Two-mode Rabi model: can a converged truncation be trusted?

A doublet (σz = ±1, σ₊ = σ₋† = |↑⟩⟨↓|) couples to untruncated oscillators a and b. In units of a's quantum,
H = a†a + b†b + 6σz + 1.02(ab + a†b†)(σ₊ + σ₋).
Among the states that H connects to |0,1,↓⟩ (no quanta in a, one in b), the lowest level seems to settle when a few are kept. Is that plateau the sector's ground energy?

Bounds are rounded outwards (lower ones down, upper ones up).

abσ₊ annihilates |0,1,↓⟩, and a†b†σ₊ and a†b†σ₋ alternately generate |0,1,↓⟩, |1,2,↑⟩, |2,3,↓⟩, |3,4,↑⟩, |4,5,↓⟩, …. In this chain d(n) = ⟨n|H|n⟩ and β(n) = ⟨n−1|H|n⟩², counting sites from 0.
|2j,2j+1,↓⟩: d(2j) = 2j + (2j+1) − 6 = 4j − 5, β(2j) = 1.0404(2j+1)(2j).
|2j+1,2j+2,↑⟩: d(2j+1) = (2j+1) + (2j+2) + 6 = 4j + 9, β(2j+1) = 1.0404(2j+2)(2j+1).
Thus d = −5, 9, −1, 13, 3, 17, 7, 21, … and β = 0, 2.0808, 6.2424, 12.4848, 20.808, 31.212, 43.6968, 58.2624, ….

Cut after sites 1, 2, 3, 4, 6 and 8, the chain gives the upper bounds −5.147083, −5.164291, −5.168147, −5.168944, −5.169207 and −5.169228.

Further along, a flat wave of alternating sign has about this energy:
n | (d(n) + d(n+1))/2 | β(n+1) | β(n+2) | mean d minus both √β
2 | 6 | 12.4848 | 20.808 | −2.09
4 | 10 | 31.212 | 43.6968 | −2.20
10 | 22 | 137.3328 | 162.3024 | −2.46
20 | 42 | 480.6648 | 526.4424 | −2.87
40 | 82 | 1791.5688 | 1878.9624 | −3.67
100 | 202 | 10718.2008 | 10930.4424 | −6.08
200 | 402 | 42242.3208 | 42662.6424 | −10.1
400 | 802 | 167714.5608 | 168551.0424 | −18.1
1000 | 2002 | 1043523.2808 | 1045608.2424 | −42.1

Far out, d grows as 4j and √β as 2.04j. Put the amplitudes 1, −1, … on the 100 sites from n = 2j, which have 99 links between them. The energy is (Σd − 2Σ√β)/100:
j | Σd | Σ√β ≥ | energy ≤
20 | 18000 | 9138.53 | −2.7
100 | 50000 | 25295.43 | −5.9
200 | 90000 | 45491.46 | −9.8
400 | 170000 | 85883.47 | −17.6
2000 | 810000 | 409019.48 | −80.3
Its leading term is (4 − 198·2.04/100)j ≈ −0.0392j, which tends to −∞. So H has no lower bound in this sector, and −5.169228 is not a ground-state energy.

Longer cuts give −5.169230 after site 90, −5.72 after site 150 and −11 after site 300.